A sum of squares for the ionic Hubbard model on a tree of six sites

The operator cᵢσ removes an electron of spin σ, with nᵢσ = c†ᵢσcᵢσ and nᵢ = nᵢ↑ + nᵢ↓. Summing over both spins, over all sites and over the bonds 1–2, 2–3, 2–4, 4–5, 4–6, H = −Σ t(c†ᵢσcⱼσ + h.c.) + Σ U nᵢ↑nᵢ↓ + Σ ε nᵢ. There are N particles. Enclose the lowest eigenvalue E₀ for
  t = 1 on 2–4 and 2 elsewhere; U = −2; ε = −2 on sites 2, 4 and 0 elsewhere; N = 5

Bounds are rounded outwards (lower ones down, upper ones up). Percentages come from the rounded numbers as printed.

The aim is to write the energy as a constant plus squares A†A, whose means cannot be negative. H is unchanged by complex conjugation, ↑ ↔ ↓ and the site permutations (1 5 3 6)(2 4) and (1 3). Average the ground state over the group that these generate, and write ≃ between operators that then have equal means. Then H ≃ −8n₂↑ − 32c†₁↑c₂↑ − 4c†₂↑c₄↑ − 8n₁↑n₁↓ − 4n₂↑n₂↓. Take
  A₁ = 7c₁↑ − 8c₂↑ + 8c₃↑ + 2c₄↑ + 2n₂↓c₂↑
    A₁†A₁ = 49n₁↑ + 64n₂↑ + 64n₃↑ + 4n₄↑ − 28n₂↑n₂↓ − (56c†₁↑c₂↑ − 56c†₁↑c₃↑ − 14c†₁↑c₄↑ + 64c†₂↑c₃↑ + 16c†₂↑c₄↑ − 16c†₃↑c₄↑ − 14n₂↓c†₁↑c₂↑ − 16n₂↓c†₂↑c₃↑ − 4n₂↓c†₂↑c₄↑ + h.c.) ≃ 113n₁↑ + 68n₂↑ − 240c†₁↑c₂↑ + 112c†₁↑c₃↑ + 60c†₁↑c₄↑ − 32c†₂↑c₄↑ − 28n₂↑n₂↓ + 60n₂↑c†₁↓c₂↓ + 8n₂↑c†₂↓c₄↓
  A₂ = 2c†₂↑ + 15c†₄↑ + 8c†₅↑ + 7c†₆↑ + 2n₄↓c†₄↑
    A₂†A₂ = 342 − 4n₂↑ − 225n₄↑ + 64n₄↓ − 64n₅↑ − 49n₆↑ − 64n₄↑n₄↓ − (30c†₂↑c₄↑ + 16c†₂↑c₅↑ + 14c†₂↑c₆↑ + 120c†₄↑c₅↑ + 105c†₄↑c₆↑ + 56c†₅↑c₆↑ + 4n₄↓c†₂↑c₄↑ + 16n₄↓c†₄↑c₅↑ + 14n₄↓c†₄↑c₆↑ + h.c.) ≃ 342 − 113n₁↑ − 165n₂↑ − 450c†₁↑c₂↑ − 112c†₁↑c₃↑ − 60c†₁↑c₄↑ − 60c†₂↑c₄↑ − 64n₂↑n₂↓ − 60n₂↑c†₁↓c₂↓ − 8n₂↑c†₂↓c₄↓
  A₃ = 1 + 5n₆↑ − 3c†₄↓c₆↓ − 6n₆↑n₆↓
    A₃†A₃ = 1 + 35n₆↑ + 9n₆↓ − 9n₄↓n₆↓ − 36n₆↑n₆↓ − (3c†₄↓c₆↓ + 15n₆↑c†₄↓c₆↓ + h.c.) ≃ 1 + 44n₁↑ − 6c†₁↑c₂↑ − 36n₁↑n₁↓ − 9n₁↑n₂↑ − 30n₁↑c†₁↓c₂↓
  A₄ = 3c†₆↑c₄↓ − 11c†₆↑c₆↓ (a G condition, as squares of one-body operators are called)
    A₄†A₄ = 9n₄↓ + 121n₆↓ − 9n₄↓n₆↑ − 121n₆↑n₆↓ − (33c†₄↓c₆↓ − 33n₆↑c†₄↓c₆↓ + h.c.) ≃ 121n₁↑ + 9n₂↑ − 66c†₁↑c₂↑ − 121n₁↑n₁↓ − 9n₁↑n₂↓ + 66n₁↑c†₁↓c₂↓
  (Σn − 5) ≃ −5 + 8n₁↑ + 4n₂↑, whose mean is 0
Let W = A₁†A₁ + A₂†A₂ + 2A₃†A₃ + A₄†A₄ − 26(Σn − 5), and compare it with the energy term by term:
operator | coefficient in W | in 24H
c†₁↑c₂↑ | −240 − 450 + 2·(−6) − 66 = −768 | −768
c†₂↑c₄↑ | −32 − 60 = −92 | −96
n₁↑n₁↓ | 2·(−36) − 121 = −193 | −192
n₂↑n₂↓ | −28 − 64 = −92 | −96
n₂↑ | 68 − 165 + 9 − 26·4 = −192 | −192
n₁↑ | 113 − 113 + 2·44 + 121 − 26·8 = 1 | 0
c†₁↑c₃↑ | 112 − 112 = 0 | 0
c†₁↑c₄↑ | 60 − 60 = 0 | 0
n₂↑c†₁↓c₂↓ | 60 − 60 = 0 | 0
n₂↑c†₂↓c₄↓ | 8 − 8 = 0 | 0
n₁↑c†₁↓c₂↓ | 2·(−30) + 66 = 6 | 0
n₁↑n₂↑ | 2·(−9) = −18 | 0
n₁↑n₂↓ | −9 | 0
1 | 342 + 2 − 26·(−5) = 474 | 0
So 24H ≃ W − 474 − n₁↑ − 4c†₂↑c₄↑ + n₁↑n₁↓ + 18n₁↑n₂↑ + 9n₁↑n₂↓ − 4n₂↑n₂↓ − 6n₁↑c†₁↓c₂↓. As ⟨W⟩ ≥ 0 and products of n's have means in [0, 1] and the other terms in [−½, ½], E₀ ≥ (−474 − 1 − 2 − 4 − 3)/24 = −121/6 ≥ −20.1667.

For an upper bound, take the product (unnormalized; a ket lists its sites' occupations 0, ↑, ↓ or 2, and its own creation operators stand in the order of those sites, ↑ before ↓):
  |200⟩ + 2|↑↓0⟩ + |↑0↓⟩ − 2|↓↑0⟩ − |↓0↑⟩ + 5|020⟩ + 2|0↑↓⟩ − 2|0↓↑⟩ + |002⟩ on sites 1, 2 and 3, with ⟨c†₁↑c₂↑⟩ = ⟨c†₁↓c₂↓⟩ = ⟨c†₂↑c₃↑⟩ = ⟨c†₂↓c₃↓⟩ = 14/45, ⟨n₁↑n₁↓⟩ = ⟨n₃↑n₃↓⟩ = 1/45, ⟨n₂↑n₂↓⟩ = 5/9, ⟨n₂↑⟩ = ⟨n₂↓⟩ = 11/15
  6|2↑0⟩ − 6|20↑⟩ − 3|↑20⟩ − 2|↑↑↓⟩ − 2|↑↓↑⟩ + 3|↑02⟩ + 5|↓↑↑⟩ − 3|02↑⟩ + 3|0↑2⟩ on sites 4, 5 and 6, with ⟨c†₄↑c₅↑⟩ = ⟨c†₄↓c₅↓⟩ = ⟨c†₄↑c₆↑⟩ = ⟨c†₄↓c₆↓⟩ = 15/47, ⟨n₄↑n₄↓⟩ = 24/47, ⟨n₅↑n₅↓⟩ = ⟨n₆↑n₆↓⟩ = 6/47, ⟨n₄↑⟩ = 98/141, ⟨n₄↓⟩ = 97/141
The blocks are created one after another. Between two of them, hopping has mean 0, and densities are independent. This gives −16·(14/45) − 16·(15/47) = −21328/2115 from the hopping, −4·(1/45) − 2·(5/9) − 2·(24/47) − 4·(6/47) = −642/235 from the interaction and −4·(11/15) − 2·(98/141) − 2·(97/141) = −4018/705 from the site terms. So ⟨H⟩ = −7832/423 ≤ −18.5153.

Hence −20.1667 ≤ E₀ ≤ −18.5153, a gap of 16% of the energy that the trial state gains by hopping (10.084). Numerically (uncertified) E₀ ≈ −18.6877, so the lower bound has 90% of the slack.